Spin-1 Ising chain, with J₁, J₂, K₁, W and D

An infinite chain has spins S = 0 or ±1. The energy is the sum over i of w = J₁Sᵢ₋₁Sᵢ + J₂Sᵢ₋₂Sᵢ + K₁Sᵢ₋₁²Sᵢ² + WSᵢ₋₂Sᵢ₋₁Sᵢ + DSᵢ². Bound the least energy per site, E₀, over all sequences, for (J₁, J₂, K₁, W, D) = (2, −1, 2, −2, 1), (3, 5, 4, 1, 3) and (−3, 2, 2, 1, −2).

A sequence is a walk v → v′ on 9 states, the last two symbols, and w(x) is the cost of appending x. For any function u, u(v′) − u(v) telescopes, so E₀ ≥ min [w + u(v′) − u(v)] over all steps. Any cycle's mean cost is an upper bound, and the best u reaches the minimum mean cycle.

For (2, −1, 2, −2, 1), no step is cheaper than appending − to −+, so E₀ ≥ −2 − 1 + 2 − 2 + 1 = −2. Let fₖ(v) = min [w + fₖ₋₁(v′)], with f₀ = 0, be the least cost of k steps from v.

v | w(+) | w(0) | w(−) | f₁ | f₂ | f₃ | f₄
++ | 2 | 0 | 4 | 0 | 0 | 0 | 0
+0 | 0 | 0 | 2 | 0 | 0 | 0 | 0
+− | 2 | 0 | 4 | 0 | 0 | 0 | −1
0+ | 5 | 0 | 1 | 0 | 0 | 0 | 0
00 | 1 | 0 | 1 | 0 | 0 | 0 | 0
0− | 1 | 0 | 5 | 0 | −1 | −1 | −1
−+ | 8 | 0 | −2 | −2 | −2 | −2 | −2
−0 | 2 | 0 | 0 | 0 | 0 | −1 | −1
−− | 0 | 0 | 6 | 0 | −2 | −2 | −2

Cutting the walk into free pieces of k steps gives E₀ ≥ min fₖ/k = −2, −1, −2/3, −1/2. Karp's algorithm finds the cycle (+−0−), which gives E₀ ≤ −1/4, leaving gaps of 28%, 12%, 6.7%, 4.0%. Gaps are relative to the full range of the energy per site, from the minimum to the maximum mean cycle, 25/4. Take u = min [fₖ + (1/4)k] over k = 0 to 4. Then no excess Δ = w + u(v′) − u(v) + 1/4 is negative:

v | u | Δ(+) | Δ(0) | Δ(−)
++ | 0 | 9/4 | 1/4 | 17/4
+0 | 0 | 1/4 | 1/4 | 7/4
+− | 0 | 1/2 | 0 | 11/4
0+ | 0 | 21/4 | 1/4 | 5/4
00 | 0 | 5/4 | 1/4 | 3/4
0− | −1/2 | 0 | 1/2 | 17/4
−+ | −7/4 | 10 | 2 | 0
−0 | −1/4 | 5/2 | 1/2 | 0
−− | −3/2 | 0 | 3/2 | 25/4

Δ vanishes along 0− → −+ → +− → −0 → 0−, which repeats (+−0−), so E₀ = (2J₂ + 2K₁ + W + 3D − 2J₁)/4 = −1/4. No other cycle ties. A cheapest fault, …(+−0−) 0− (+−0−)…, pays 1/2 on 0− → −0. Now vary W alone. As E₀ is concave, certificates at the crossings and limits (not shown) prove the whole table.

a ground state | E₀ | range
(+−−) | (8 + 3W)/3 | W ≤ −29/9
(+−0−) | (1 + W)/4 | −29/9 ≤ W ≤ −1
(0) | 0 | −1 ≤ W ≤ 1
(+0+−) | (1 − W)/4 | 1 ≤ W ≤ 29/9
(++−) | (8 − 3W)/3 | W ≥ 29/9

For (3, 5, 4, 1, 3), no step is cheaper than appending − to ++, so E₀ ≥ −3 − 5 + 4 − 1 + 3 = −2.

v | w(+) | w(0) | w(−) | f₁ | f₂ | f₃ | f₄
++ | 16 | 0 | −2 | −2 | −2 | −4 | −4
+0 | 8 | 0 | −2 | −2 | −2 | −4 | −4
+− | 8 | 0 | 6 | 0 | −2 | −2 | −4
0+ | 10 | 0 | 4 | 0 | −2 | −2 | −4
00 | 3 | 0 | 3 | 0 | 0 | 0 | 0
0− | 4 | 0 | 10 | 0 | −2 | −2 | −4
−+ | 4 | 0 | 10 | 0 | −2 | −2 | −4
−0 | −2 | 0 | 8 | −2 | −2 | −4 | −4
−− | 0 | 0 | 14 | 0 | −2 | −2 | −4

So E₀ ≥ min fₖ/k = −2, −1, −4/3, −1. Karp's algorithm finds the cycle (+0−0), which gives E₀ ≤ −1, leaving gaps of 5.9%, 0, 2.0%, 0. Gaps are relative to the full range, 17. Take u = min [fₖ + k] over k = 0 to 4. Then no excess Δ = w + u(v′) − u(v) + 1 is negative:

v | u | Δ(+) | Δ(0) | Δ(−)
++ | −1 | 17 | 1 | 0
+0 | −1 | 10 | 2 | 0
+− | 0 | 9 | 0 | 7
0+ | 0 | 10 | 0 | 5
00 | 0 | 4 | 1 | 4
0− | 0 | 5 | 0 | 11
−+ | 0 | 4 | 0 | 11
−0 | −1 | 0 | 2 | 10
−− | 0 | 1 | 0 | 15

Δ vanishes along −0 → 0+ → +0 → 0− → −0, which repeats (+0−0), so E₀ = (D − J₂)/2 = −1. No other cycle ties. A cheapest fault, …(+0−0) +−0 (+0−0)…, pays 5 on 0+ → +−. Now vary J₂ alone.

a ground state | E₀ | range
(+−) | 4 + J₂ | J₂ ≤ −5
(+0) | (3 + J₂)/2 | −5 ≤ J₂ ≤ −3
(0) | 0 | −3 ≤ J₂ ≤ 3
(+0−0) | (3 − J₂)/2 | 3 ≤ J₂ ≤ 11
(++−−) | 7 − J₂ | J₂ ≥ 11

For (−3, 2, 2, 1, −2), no step is cheaper than appending + to −+, so E₀ ≥ −3 − 2 + 2 − 1 − 2 = −6.

v | w(+) | w(0) | w(−) | f₁ | f₂ | f₃ | f₄
++ | 0 | 0 | 0 | 0 | −4 | −7 | −9
+0 | 0 | 0 | −4 | −4 | −7 | −9 | −11
+− | 4 | 0 | −4 | −4 | −6 | −8 | −11
0+ | −3 | 0 | 3 | −3 | −4 | −7 | −10
00 | −2 | 0 | −2 | −2 | −5 | −7 | −9
0− | 3 | 0 | −3 | −3 | −5 | −7 | −10
−+ | −6 | 0 | 6 | −6 | −6 | −10 | −13
−0 | −4 | 0 | 0 | −4 | −7 | −8 | −11
−− | 2 | 0 | −2 | −2 | −4 | −7 | −9

So E₀ ≥ min fₖ/k = −6, −7/2, −10/3, −13/4. Karp's algorithm finds the cycle (++0−−0), which gives E₀ ≤ −7/3, leaving gaps of 50%, 16%, 14%, 13%. Gaps are relative to the full range, 22/3. Take u = min [fₖ + (7/3)k] over k = 0 to 4. Then no excess Δ = w + u(v′) − u(v) + 7/3 is negative:

v | u | Δ(+) | Δ(0) | Δ(−)
++ | 0 | 7/3 | 0 | 2/3
+0 | −7/3 | 4 | 13/3 | 0
+− | −5/3 | 13/3 | 5/3 | 0
0+ | −2/3 | 0 | 2/3 | 13/3
00 | −1/3 | 0 | 7/3 | 0
0− | −2/3 | 7/3 | 2/3 | 0
−+ | −11/3 | 0 | 11/3 | 31/3
−0 | −7/3 | 0 | 13/3 | 4
−− | 0 | 2/3 | 0 | 1/3

Δ vanishes along −0 → 0+ → ++ → +0 → 0− → −− → −0, which repeats (++0−−0), so E₀ = (J₁ − J₂ + K₁ + 2D)/3 = −7/3. No other cycle ties. A cheapest fault, …(++0−−0) ++0−−−0 (++0−−0)…, pays 1/3 on −− → −−. Now vary D alone.

a ground state | E₀ | range
(−) | D | D ≤ −3
(++0−−0) | (2D − 3)/3 | −3 ≤ D ≤ 0
(+0−0) | (D − 2)/2 | 0 ≤ D ≤ 2
(0) | 0 | D ≥ 2